Contact forces on a line: energy bounds for ABCD with masses 1 : 1 : 3 : 6

Particles on a continuous line, at zero total momentum, have H = Σpᵢ²/2mᵢ − Σgᵢⱼ δ(xᵢ − xⱼ), with ħ = 1, masses m_A = 1, m_B = 1, m_C = 3 and m_D = 6, and couplings g_AB = 1, g_AC = 4, g_AD = −1, g_BC = 0, g_BD = 1 and g_CD = 3. Bound the bottom E of the spectrum of ABCD, and test its stability.

Bounds given as decimals are rounded outwards (lower ones down, upper ones up), and decimal values of ε down. Percentages come from the printed numbers.

Pairs. If the kinetic energy is shared out as Σaᵢⱼpᵢⱼ², with pᵢⱼ conjugate to xᵢ − xⱼ, each attractive pair contributes at least −g²/4a. With μ the reduced mass, the naive a = 1/(6μ) drops the pairs' overall motion, and Hall and Post's a = (mᵢ + mⱼ)/(2μΣm) does not. Their optimized version also mixes spectators' momenta into each pᵢⱼ (particles are numbered alphabetically). Percentages are gaps to the best upper bound, relative to its size.
The attractive pairs AB, AC, BD and CD get a = (1/3, 2/9, 7/36, 1/12) and E ≥ −3/4 − 18 − 9/7 − 27 = −1317/28 (220%), or a = (2/11, 8/33, 49/132, 9/44) and E ≥ −11/8 − 33/2 − 33/49 − 11 ≥ −29.55 (101%). With p₁₂ = (p₁ − p₂)/2 + (318/941)p₃ + (611/1882)p₄, p₁₃ = (p₁ − p₃)/2 − (54/197)p₂ − (153/394)p₄, p₂₄ = (p₂ − p₄)/2 − (367/818)p₁ − (779/1636)p₃ and p₃₄ = (p₃ − p₄)/2 + (5/54)p₁ − (5/36)p₂, the shares can be a = (0.3281, 0.6175, 0.3168, 0.2420), rounded down, and E ≥ −17.33 (18%).

Orderings. Cut space into the orderings of the particles, and split each contact's g into shares y and y′ for the two orderings that meet there. In one ordering, give the particles numbers u that step up by y from left to right. Completing the squares |∂ᵢΨ + 2mᵢuᵢΨ|², with Σmu shifted to 0, absorbs those shares and leaves the energy ε = −2[Σmu² − (Σmu)²/Σm], so E ≥ min ε. One choice is y = g/2. Another is Barta's, 2mᵢuᵢ = −∂ᵢ ln ψ for ψ = exp(−Σκᵢⱼ|xᵢ − xⱼ|) with κ = μg, and then ε is ψ's local energy. Mirror images are counted together.
Here κ = 1/2 (AB), 3 (AC), −6/7 (AD), 0 (BC), 6/7 (BD) and 6 (CD).
ordering | ε for y = g/2 | 2mu from ψ | its ε
ABCD | −158/11 | −37/14, −5/14, −3, 6 | −8.06
ABDC | −158/11 | −37/14, −5/14, −6, 9 | −20.06
ACBD | −119/11 | −37/14, −3, −5/14, 6 | −8.06
ACDB | −311/11 | −37/14, −3, 30/7, 19/14 | −7.45
ADBC | −15/11 | −37/14, −54/7, 19/14, 9 | −22.88
ADCB | −119/11 | −37/14, −54/7, 9, 19/14 | −22.88
BACD | −482/11 | −19/14, −23/14, −3, 6 | −6.78
BADC | −104/11 | −19/14, −23/14, −6, 9 | −18.78
BCAD | −13 | −19/14, −9, 61/14, 6 | −26.92
BDAC | −135/11 | −19/14, −30/7, −47/14, 9 | −21.59
CABD | −401/11 | −9, 47/14, −5/14, 6 | −22.20
CBAD | −5/11 | −9, −19/14, 61/14, 6 | −26.92
Halving is limited by BACD, where u = (0, 1/2, 5/2, 4) and E ≥ −2[115 − 32²/11] = −482/11 (198%). Barta's choice is limited by BCAD, and gives E ≥ −26.92 (83%).

Best shares. Maximizing min ε, with y + y′ ≥ g at each contact, is a convex problem, whose solution is rounded here. The last column compares its multipliers with the orderings' probabilities in the best one-term trial state, each rounded so that they add up to 1.
ordering | y | ε | probability
ABCD | 1.64, −0.44, 1.34 | −15.18 | 0.066 / 0.078
ABDC | 1.04, −0.11, 1.66 | −15.15 | 0.070 / 0.063
ACBD | 1.54, 0.44, 0.72 | −15.04 | 0.037 / 0.045
ACDB | 1.22, 1.24, 0.28 | −15.16 | 0.173 / 0.201
ADBC | 0.51, 1.11, 0.64 | −15.14 | 0.026 / 0.024
ADCB | 0.48, 1.76, −0.64 | −15.19 | 0.165 / 0.136
BACD | −0.64, 1.13, 1.23 | −15.16 | 0.122 / 0.161
BADC | −0.04, 0.33, 1.77 | −15.19 | 0.128 / 0.129
BCAD | −0.54, 2.87, −1.48 | −15.14 | 0.087 / 0.062
BDAC | 0.38, −1.33, 2.78 | −15.18 | 0.092 / 0.074
CABD | 2.46, −1.35, 0.62 | −15.10 | 0.020 / 0.016
CBAD | 0.54, 2.35, −1.51 | −15.21 | 0.014 / 0.011
So E ≥ −15.21, and with six decimals in y, E ≥ −15.16 (3.3%, 0.1 s).

Upper bounds. The state exp(−Σ c × gap between neighbours) is continuous if each rate c depends only on the two groups that the gap separates, and an ordering then has weight Π1/c, as does its mirror image.
Barta's ψ has c = 37/14 (A|BCD), 19/14 (B|ACD), 9 (C|ABD), 6 (D|ABC), 3 (AB|CD), 79/14 (AC|BD) and 145/14 (AD|BC), and the weighted mean of its unrounded ε gives E ≤ −13.96. Rates (3.1, 1.5, 8.5, 6.8, 3.7, 6.5, 9.6) give −14.42, and a sum of six such terms gives −14.68 (6.0 s).

Result. The same method bounds the fragments, whose energies are the break-up thresholds. For the whole cluster, −15.16 ≤ E ≤ −14.68. The thresholds obey E(ACD) ≥ −13.90, E(BCD) ≥ −9.45, E(CD) + E(AB) ≥ −9.25 and E(BD) + E(AC) ≥ −6.43, and the rest are no lower than the last, so ABCD is stable by at least 0.78.